Quantum Max Cut on a graph with 7 vertices and 12 edges

On 7 qubits, hᵢⱼ = (1 − SWAPᵢⱼ)/2 projects on a singlet. Bound the top eigenvalue λ of Σ hᵢⱼ over the 12 edges 1–2, 1–6, 2–3, 2–6, 2–7, 3–4, 3–7, 4–5, 4–6, 5–6, 5–7, 6–7.

Bounds are rounded outwards (lower ones down, upper ones up). Percentages come from the printed bounds, and the share of λ that the matching achieves is rounded down.

Any state's score bounds λ from below. A maximum cut, {1,2,4,7} | {3,5,6}, misses 1–2, 2–7, 5–6, and scores 9/2 as a product state. Singlets on the matching 1–2, 3–7, 4–5 leave 1/4 on the other edges, and score 3 + 9/4 = 5.25.

From above, a star of d edges has Σh ≤ (d+1)/2, so the positive parts of 2⟨h⟩ − 1 form a fractional matching. Its dual, yᵢ + yⱼ ≥ 1 with y = 1/2 on every vertex, gives λ ≤ (12 + 3.5)/2 = 7.75.

Squares of Hermitian operators are nonnegative, and expand by h² = h and {hᵢⱼ, hᵢₖ} = (hᵢⱼ + hᵢₖ − hⱼₖ)/2.
  (2 − (h₃₄ + h₄₅ + h₄₆))² = 4 − 2(h₃₄ + h₄₅ + h₄₆) − 0.5(h₃₅ + h₃₆ + h₅₆), weight 3
  (3 − 2(h₁₂ + h₁₆ + h₂₆))² = 9 − 6(h₁₂ + h₁₆ + h₂₆), weight 1
  (3 − 2(h₂₃ + h₂₇ + h₃₇))² = 9 − 6(h₂₃ + h₂₇ + h₃₇), weight 1
  (3 − 2(h₅₆ + h₅₇ + h₆₇))² = 9 − 6(h₅₆ + h₅₇ + h₆₇), weight 1
The weighted sum is ≥ 0, with constant 3×4 + 9 + 9 + 9 = 39. Dropping non-edges, each coefficient of −h should reach 6:
  1–2: 6
  1–6: 6
  2–3: 6
  2–6: 6
  2–7: 6
  3–4: 3×2 = 6
  3–7: 6
  4–5: 3×2 = 6
  4–6: 3×2 = 6
  5–6: 3×0.5 + 6 = 7.5
  5–7: 6
  6–7: 6
So λ ≤ 39/6 = 6.5.

Diagonalization certifies 6.13256 ≤ λ ≤ 6.13257. Measured from the lower end, the stars are 26% off and these squares 6.0%. At level k of a hierarchy, a semidefinite program finds the best sum of squares of degree-k polynomials in Paulis or swaps:
  Pauli level 1 (21 moments): λ ≤ 8.1075, 32% off
  swap level 1 (126 moments): λ ≤ 6.2535, 2.0% off
  Pauli level 2 (126 moments): λ ≤ 6.1975, 1.1% off
  swap level 2 (231 moments, 2 s): λ ≤ 6.13257, <0.001% off

Uncertified ⟨h⟩ at swap level 1 (in brackets, the top eigenstate): 0.65 (0.71) on 1–2, 0.48 (0.23) on 1–6, 0.60 (0.60) on 2–3, 0.36 (0.49) on 2–6, 0.34 (0.22) on 2–7, 0.66 (0.59) on 3–4, 0.48 (0.53) on 3–7, 0.64 (0.70) on 4–5, 0.60 (0.67) on 4–6, 0.15 (0.03) on 5–6, 0.71 (0.73) on 5–7, 0.58 (0.63) on 6–7. The relaxation puts 7.664 on the 21 pairs within {1…7}, where a total spin ≥ 1/2 allows (7 − 1)(7 + 3)/8 = 7.5. That constraint alone gives 6.2072, closing 38% of the gap.

Total spin 7/2 scores 0. For each lower total spin S, the top eigenvalue, and its bound from swap level 1 with ⟨hS²⟩ = S(S+1)⟨h⟩ imposed:
  S = 5/2, irrep [6,1], dimension 7 − 1 = 6: x/2 ≈ 3.167, where x⁴ − 16x³ + 90x² − 208x + 163 = 0; bound 3.168
  S = 3/2, irrep [5,2], dimension 21 − 7 = 14: 5.151; bound 5.169
  S = 1/2, irrep [4,3], dimension 35 − 21 = 14: 6.133; bound 6.195
Only S = 1/2 has a bound reaching λ.

By the printed squares alone, the matching achieves 5.25/6.5 ≥ 80.7% of λ.